A spin-8 Bose gas with collision energies 3, 8, 9, 4, 1, 4, 9, 0, 4: bounds for all particle numbers

N bosons of spin f = 8 share one spatial mode, so each has 17 states. With n_F the number of pairs of total spin F = 0, 2, 4, 6, 8, 10, 12, 14, 16,
H = 3 n₀ + 8 n₂ + 9 n₄ + 4 n₆ + n₈ + 4 n₁₀ + 9 n₁₂ + 4 n₁₆.
Bound the ground-state energy E_N for every N, and the energy per pair e = lim 2E_N/N².

After allowing for any numerical error, bounds are rounded outwards (lower ones down, upper ones up), and the certificate's constant and x_F terms down. Gaps and percentages come from the printed numbers.

The energy per pair is linear in the fractions x_F of pairs with each F, and any condensate bounds it from above. In one Zeeman state the x_F are squared Clebsch–Gordan coefficients, and the energies are about 4 for |8⟩, 2.065 for |7⟩, 4.740 for |6⟩, 4.127 for |5⟩, 3.354 for |4⟩, 3.640 for |3⟩, 4.447 for |2⟩, 4.592 for |1⟩ and 4.348 for |0⟩. The lowest has x = (0, 0, 0, 0, 0, 0, 0, 15/31, 16/31) and the energy 64/31. Among all superpositions of two Zeeman states, the following have the two lowest interior minima. The state √p |8⟩ + √(1 − p) |5⟩ has at most 4 p² + 4.1268 (1 − p)² + (56/31) p(1 − p), which is at most 2.483 at p = 0.51. The state √p |8⟩ + √(1 − p) |4⟩ has at most 4 p² + 3.3544 (1 − p)² + (3208/899) p(1 − p), which is at most 2.704 at p = 0.415. A search over all 17 amplitudes finds nothing below the best of these, so e ≤ 2.065, with x ≈ (0, 0, 0, 0, 0, 0, 0, 0.484, 0.516).

For k = 1, …, 16, the rank-k multipole's square, N + 2 Σ R_k(F) n_F with the 6j symbol R_k(F) = 17{8 8 F; 8 8 k}, isn't negative. So G_k = Σ R_k(F) x_F ≥ −1/(N − 1), which tends to 0. Minimizing over the x_F under such conditions bounds e from below. Start from e ≥ 0 at x₁₄ = 1, and each time impose the violated one that gains most. Only the closest runners-up are named, and bounds come from the unrounded minima.
1. G₄ = (8892 x₀ + 5421 x₂ − 217 x₄ − 3759 x₆ − 2466 x₈ + 1885 x₁₀ + 3081 x₁₂ − 2535 x₁₄ + 2704 x₁₆)/8892 is −0.285 there. Imposing G₄ ≥ 0 gives e ≥ 0.665, at x₀ = 65/293 and x₁₄ = 228/293. In its place, G₃ (which was −0.46) would give 0.507 and G₂ (which was −0.18) would give 0.461.
2. G₁₅ ≈ −x₀ − 0.1754 x₂ + 0.4561 x₄ + 0.3371 x₆ + 0.0952 x₈ + 0.0121 x₁₀ + 0.0006 x₁₂ + 1×10⁻⁵ x₁₄ + 3×10⁻⁸ x₁₆ is −0.222 there. Imposing G₁₅ ≥ 0 gives e ≥ 1.935, at x₀ ≈ 0.0000059, x₁₄ ≈ 0.5161360 and x₁₆ ≈ 0.4838581. In its place, G₁₁ (which was −0.20) would give 1.594, G₅ (which was −0.16) would give 1.370 and G₃ (which was −0.58) would give 1.290.
3. G₃ = (−1596 x₀ − 1211 x₂ − 469 x₄ + 301 x₆ + 714 x₈ + 505 x₁₀ − 231 x₁₂ − 735 x₁₄ + 784 x₁₆)/1596 is −1.5×10⁻⁵ there. Imposing G₃ ≥ 0 gives e ≥ 1.935, at x₀ ≈ 0.00001, x₈ ≈ 0.00002, x₁₄ ≈ 0.51612 and x₁₆ ≈ 0.48385.
All 16 now hold. As Σ x_F = 1,
3 x₀ + 8 x₂ + 9 x₄ + 4 x₆ + x₈ + 4 x₁₀ + 9 x₁₂ + 4 x₁₆ ≥ 1.9353 + 5.783 G₄ + 4.096 G₁₅ + 0.6226 G₃ + 3.7301 x₂ + 5.5204 x₄ + 3.011 x₆ + 0.5921 x₁₀ + 5.1483 x₁₂,
so for every N, 1.9353 N(N − 1) − 10.5016 N ≤ 2E_N ≤ (64/31) N(N − 1). This certificate is rounded.

Unrounded, the best condensate has, for k ≤ 8, G₁ ≈ 0.68, G₂ ≈ 0.27, G₃ ≈ 0.031, G₄ ≈ 0.019, G₅ ≈ 0.13, G₆ ≈ 0.21, G₇ ≈ 0.21, G₈ ≈ 0.15. With its energy rounded up to 2.065, the excess of 0.1297 over 1.9353 comes from the certificate's terms (multiplier times value in the unrounded state), led by 5.783·0.0190 for G₄ (85%) and 0.6226·0.0307 for G₃ (15%).

Any q of the bosons have at least the q-particle ground energy, so that energy per pair also bounds e. It can be taken for the plain H, or after subtracting the best multiples of the G_k.
q | levels | e ≥, plain | e ≥, with G_k | gap | time
2 | 9 | 0.000 | 1.935 | 6.3% | 2 ms
3 | 41 | 0.999 | 1.935 | 6.3% | 80 ms
4 | 177 | 1.376 | 1.935 | 6.3% | 90 ms
Gaps are shares of 634/153 − 2.065, the gain over the mean pair energy. So 1.935 ≤ e ≤ 2.065. With the energy capped at that upper bound, the linear program proves that the optimal condensate has x₀ ≤ 0.016 and a spin per boson, √(72 G₁), of 5.15 to 7.01.

At finite N, the bounds on E_N are:
N | ≥ (same certificate) | ≥ (linear program at this N) | ≤ (diagonalization) | ≤ (condensate)
4 | −9.4 | 0.8 | 8.3 | 12.4
5 | −7.0 | 3.2 | 15.5 | 20.7
6 | −2.5 | 7.7 | 24.8 | 31.0
8 | 12.1 | 24.3 | 49.6 | 57.9